One qubit and two modes with tilted and transverse coupling

With Pauli matrices X, Y, Z and untruncated oscillators a and b, in units of a's quantum,
H = a†a + 0.5b†b + (X + 0.5Z)(a + a†) + 0.4X(b + b†).
Bound the ground energy E from below, by sums of squares and by constraints on the ground state's moments.

Bounds are rounded outwards (lower ones down, upper ones up). Gaps and percentages come from the printed numbers, unless stated otherwise.

H is real and commutes with Y(−1)^(a†a + b†b). A Ritz state with up to 16 quanta gives E ≤ −1.5228760, which is S ≈ 1.52 below the uncoupled level at 0. Dropping the squares A†A with A = X + 0.5Z + a and 0.5A†A with A = 0.8X + b leaves −1.57, so E ≥ −1.5700, a gap of 0.031 S.

Any other squares A†A may be dropped too, if what remains acts on the qubit alone. Letting A combine a, a†, b, b† and qubit operators of the same symmetry gives no real gain. Further terms in A, the best pair first:
iYa and iYa†: −1.5279, 89% closed (in their place, the pair with iYb would reach about −1.5279).

Allowing every A that is linear in the oscillators is the same as minimizing ⟨H⟩ over moments of degree 2 with all ⟨A†A⟩ ≥ 0, and gives −1.5279. An eigenstate also has ⟨[H, O]⟩ = 0, which that optimum violates. Of the most violated cases, these four gain most, with shares from unrounded bounds:
[H, Xa] = −1 + 0.5iY − Xa + i(Ya² + Ya†a) has the mean 0.023. Imposed alone, it closes 5.4% of what is left.
[H, Xb] = −0.4 − 0.5Xb + i(Yab + Ya†b) has the mean 0.0080. Imposed alone, it closes under 1% of what is left.
[H, Za] = −0.5 − iY − Za − 2i(Ya² + Ya†a) − 0.8i(Yab + Yb†a) has the mean 0.0095. Imposed alone, it closes under 1% of what is left.
[H, Zb] = −0.4iY − 0.5Zb − 2i(Yab + Ya†b) − 0.8i(Yb² + Yb†b) has the mean 0.0024. Imposed alone, it closes under 1% of what is left.
A ground state has ⟨O†[H, O]⟩ ≥ 0 as well, since O cannot lower its energy. The cases that limit the fourth moments are
O = a²: ⟨2Xa†²a + Za†²a + 2a†²a²⟩ ≤ 0.
O = ab: ⟨0.4Xa†b†a + Xa†b†b + 0.5Za†b†b + 1.5a†b†ab⟩ ≤ 0.
O = b²: ⟨0.8Xb†²b + b†²b²⟩ ≤ 0.

In the table O runs over the products whose commutator fits the degree, and ⟨Oᵢ†[H, Oⱼ]⟩ is a positive matrix.
constraints | moments | lower bound | gap/S | time
degree 2: squares | 14 | −1.5279 | 0.0033 | 9 ms
and [H, O] | 14 | −1.5263 | 0.0023 | 10 ms
and O†[H, O] | 14 | −1.5263 | 0.0023 | 20 ms
degree 4: squares alone | 69 | −1.5279 | 0.0033 | 40 ms
and O†[H, O] for O = a², ab, b² | 69 | −1.52348 | 4.0e-4 | 30 ms
and [H, O] | 69 | −1.52315 | 1.8e-4 | 30 ms
and O†[H, O] | 69 | −1.5228788 | 1.8e-6 | 50 ms
Squares of degree 4 alone gain nothing, as their quartic terms cannot cancel. The solver's residuals are bounded with the ground state's ‖aᵏψ‖ ≤ 1.5ᵏ and ‖bᵏψ‖ ≤ 0.8ᵏ, which follow from taking those powers for O. Maximizing ⟨H⟩ under the last row's constraints gives E ≤ −1.522859 with no trial state.

With ⟨H⟩ held below the Ritz bound, the sixth row encloses these moments of the equal mixture of ground states:
moment | first row's optimum (uncertified) | proved
⟨Xa⟩ | −1.023 | [−1.029, −1.026]
⟨Za⟩ | −0.425 | [−0.4167, −0.4165]
⟨Xb⟩ | −0.710 | [−0.703, −0.701]
⟨a²⟩ | 1.235 | [1.234, 1.237]
⟨a†a⟩ | 1.230 | [1.230, 1.235]
⟨b†b⟩ | 0.562 | [0.553, 0.556]